Exactly solvable pieces for the spin-1/2 Heisenberg model on the stacked triangular lattice, J = (1/4, 1)

Spins 1/2 sit on the infinite stacked triangular lattice (identical layers directly above each other). Its 3D cell has one site (A), and A(1,0,0) is A shifted by (1,0,0) cells. Each cell's four bonds form two symmetry classes:
class 1, J₁ = 1/4: A–A(1,0,0), A–A(0,1,0), A–A(1,−1,0) (in a layer, making sheets)
class 2, J₂ = 1: A–A(0,0,1) (between layers, making chains)
H = Σ J Sᵢ·Sⱼ counts each bond once, with ħ = 1. Bound the ground-state energy per site, e.

Decimal bounds are rounded outwards (lower ones down, upper ones up). Gaps and percentages come from the printed numbers.

Let cₖ be the mean of ⟨S·S⟩ over class k. The classes have 3 and 1 bonds per site, so e = (3/4)c₁ + c₂. An operator inequality on a small piece, averaged over its symmetry copies, constrains c₁ and c₂ in any state. Minimizing e under such constraints gives a lower bound. A piece's sites are numbered as listed, and a sum of spins shares its letter with its quantum number.

Single bonds allow −3/4 ≤ c₁, c₂ ≤ 1/4, so e ≥ −21/16, with the optimum c = (−3/4, −3/4).

Stars.
(a) On the three-arm star {A, A(1,0,0), A(0,0,1), A(0,0,−1)}, K = S₂+S₃+S₄ and T = S₁+K give S₁·K = (1/2)T(T+1) − (1/2)K(K+1) − 3/8, with minimum −5/4 at (K, T) = (3/2, 1) (next −3/4 at (1/2, 0), then 1/4 at (1/2, 1)). Its bonds 1–2 (class 1) and 1–3, 1–4 (class 2) give c₁ + 2c₂ ≥ −5/4, which the last optimum's −9/4 violates.
(b) On the four-arm star {A, A(1,0,0), A(−1,0,0), A(0,0,1), A(0,0,−1)}, K = S₂+S₃+S₄+S₅ and T = S₁+K give S₁·K = (1/2)T(T+1) − (1/2)K(K+1) − 3/8, with minimum −3/2 at (K, T) = (2, 3/2) (next −1 at (1, 1/2), then 0 at (0, 1/2)). Its bonds 1–2, 1–3 (class 1) and 1–4, 1–5 (class 2) give 2c₁ + 2c₂ ≥ −3/2, which the last optimum's −3 violates.
By (a) and (b), e = (1/4)(c₁ + 2c₂) + (1/4)(2c₁ + 2c₂) ≥ −5/16 − 3/8 = −11/16, now at c = (−1/4, −1/2).

Simplices.
(c) On the triangle {A, A(1,0,0), A(0,1,0)}, T = S₁+S₂+S₃ gives S₁·S₂ + S₁·S₃ + S₂·S₃ = (1/2)T(T+1) − 9/8, with minimum −3/4 at T = 1/2 (next 3/4 at 3/2). Its three bonds of class 1 give 3c₁ ≥ −3/4, which the last optimum's −3/4 just meets.
They gain nothing, as c = (−1/4, −1/2) still satisfies the one inequality kept for these pieces.

Complete multipartite pieces gain nothing, as c = (−1/4, −1/2) still satisfies both inequalities kept for these pieces: 4c₁ ≥ −2, from equal weights on the square {A, A(1,0,0), A(0,1,0), A(1,−1,0)} (opposite corners first); and 2c₁ + 2c₂ ≥ −2, from equal weights on the square {A, A(1,0,1), A(1,0,0), A(0,0,1)} (opposite corners first).

Pieces with weighted inner bonds.
(d) On the 5-site piece {A, A(0,0,1), A(0,0,−1), A(1,0,0), A(0,1,0)}, K = S₄+S₅, L = S₂+S₃+K and T = S₁+L give 2S₁·L + S₄·S₅ = T(T+1) − L(L+1) + (1/2)K(K+1) − 3/2, with minimum −11/4 at (K, L, T) = (0, 1, 1/2) and (1, 2, 3/2) (next −7/4 at (1, 1, 1/2)). Its bonds 1–4, 1–5, 4–5 (class 1) and 1–2, 1–3 (class 2), counted with their weights, give 5c₁ + 4c₂ ≥ −11/4, which the last optimum's −13/4 violates.
The new optimum also rests on a piece of an earlier kind.
(e) On the two-arm star {A, A(0,0,1), A(0,0,−1)}, K = S₂+S₃ and T = S₁+K give S₁·K = (1/2)T(T+1) − (1/2)K(K+1) − 3/8, with minimum −1 at (K, T) = (1, 1/2) (next 0 at (0, 1/2), then 1/2 at (1, 3/2)). Its two bonds of class 2 give 2c₂ ≥ −1, which the last optimum's −1 just meets.
By (e) and (d), e = (1/5)(2c₂) + (3/20)(5c₁ + 4c₂) ≥ −1/5 − 33/80 = −49/80, now at c = (−3/20, −1/2).

Trial states give upper bounds.
Point the spins in a plane, and turn them by 120°, 240° and 180° per cell along the three axes. Then c₁ = (1/4)cos 120° and c₂ = (1/4)cos 180°, so e ≤ −11/32 = −0.34375.
Put A up, reversing with each step along the second or third axis. Then 2 of 3 and 1 of 1 bonds are antiparallel, so c = (−1/12, −1/4) and e ≤ −5/16 = −0.3125.
On each antiparallel bond of class 2, with i up and j down, now apply exp(−2iθ SˣᵢSʸⱼ), and write s = sin θ, u = cos θ. These gates commute, and a partner of spin S shortens a site's mean spin by u^(2S). Summing 2S over a site's partners gives m = 2. With g = uᵐ⁻¹, a gated bond's ⟨S·S⟩ is multiplied by gᵢgⱼ + s(gᵢ + gⱼ), and any other's by u^(2S) for each partner that its ends don't share:
  c₁ = −(1/12)u⁴
  c₂ = −(1/4)u² − (1/2)su
At s = 0.46, c ≈ (−0.0518, −0.4013) and e ≤ −0.4401.
Or isolate the bond {A, A(0,0,1)}, repeated by (1,0,0), (0,1,1) and (0,1,−1). Rotation-averaged ground states make all other bonds vanish. So e ≤ (−3/4)/2 = −3/8 = −0.375.

Each row keeps the pieces above it, except in the last column. Gaps run from the exact fractions above to the −0.4401 of the gated state, relative to its magnitude.
pieces added | inequalities kept for these pieces (the strongest for each left side) | e ≥ | gap | e ≥ from these and single bonds
single bonds | 4 | −1.3125 | 198% | −1.3125
stars | 6 | −0.6875 | 56% | −0.6875
simplices | 1 | −0.6875 | 56% | −0.9375
complete multipartite pieces | 2 | −0.6875 | 56% | −0.9375
pieces with weighted inner bonds | 12 | −0.6125 | 39% | −0.7125
The last column also rests on:
  for simplices, e = c₂ + (1/4)(3c₁) ≥ −3/4 − 3/16 = −15/16
  for complete multipartite pieces, e = (1/4)c₂ + (3/8)(2c₁ + 2c₂) ≥ −3/16 − 3/4 = −15/16
  for pieces with weighted inner bonds, e = (2/5)c₂ + (3/20)(5c₁ + 4c₂) ≥ −3/10 − 33/80 = −57/80
Of the inequalities kept in all rows together, 14 aren't printed above, as no bound in the table needs them.

So −0.6125 ≤ e ≤ −0.4401. The gated state leaves slack 0.1974 in (e) and 0.8858 in (d). Multiplied by 1/5 and 3/20, that is 23% and 77% of the gap of 0.1724. With e ≤ −0.4401, single bonds and the lettered inequalities force −0.250 ≤ c₁ ≤ 0.080; −0.500 ≤ c₂ ≤ −0.252. Separable pairs have c₂ ≥ −1/4, so there are entangled bonds in class 2.

Varying J₁ alone also uses:
  15c₁ ≥ −13/4, from weights 2 (1–2, 1–3, 1–4, 1–5, 1–6, 1–7) and 1 (2–3, 4–5, 6–7) on the three-triangle windmill {A, A(1,0,0), A(0,1,0), A(−1,0,0), A(−1,1,0), A(0,−1,0), A(1,−1,0)}
  15c₁ + 4c₂ ≥ −17/4, from weights 2 (1–2, 1–3, 1–4, 1–5, 1–6, 1–7, 1–8, 1–9) and 1 (4–5, 6–7, 8–9) on the 9-site piece {A, A(0,0,1), A(0,0,−1), A(1,0,0), A(0,1,0), A(−1,0,0), A(−1,1,0), A(0,−1,0), A(1,−1,0)}
The bound is then a broken line:
J₁ | optimal c | e ≥
0 to 5/4 | (−3/20, −1/2) | −1/2 − (9/20)J₁
5/4 to 2 | (−13/60, −1/4) | −1/4 − (13/20)J₁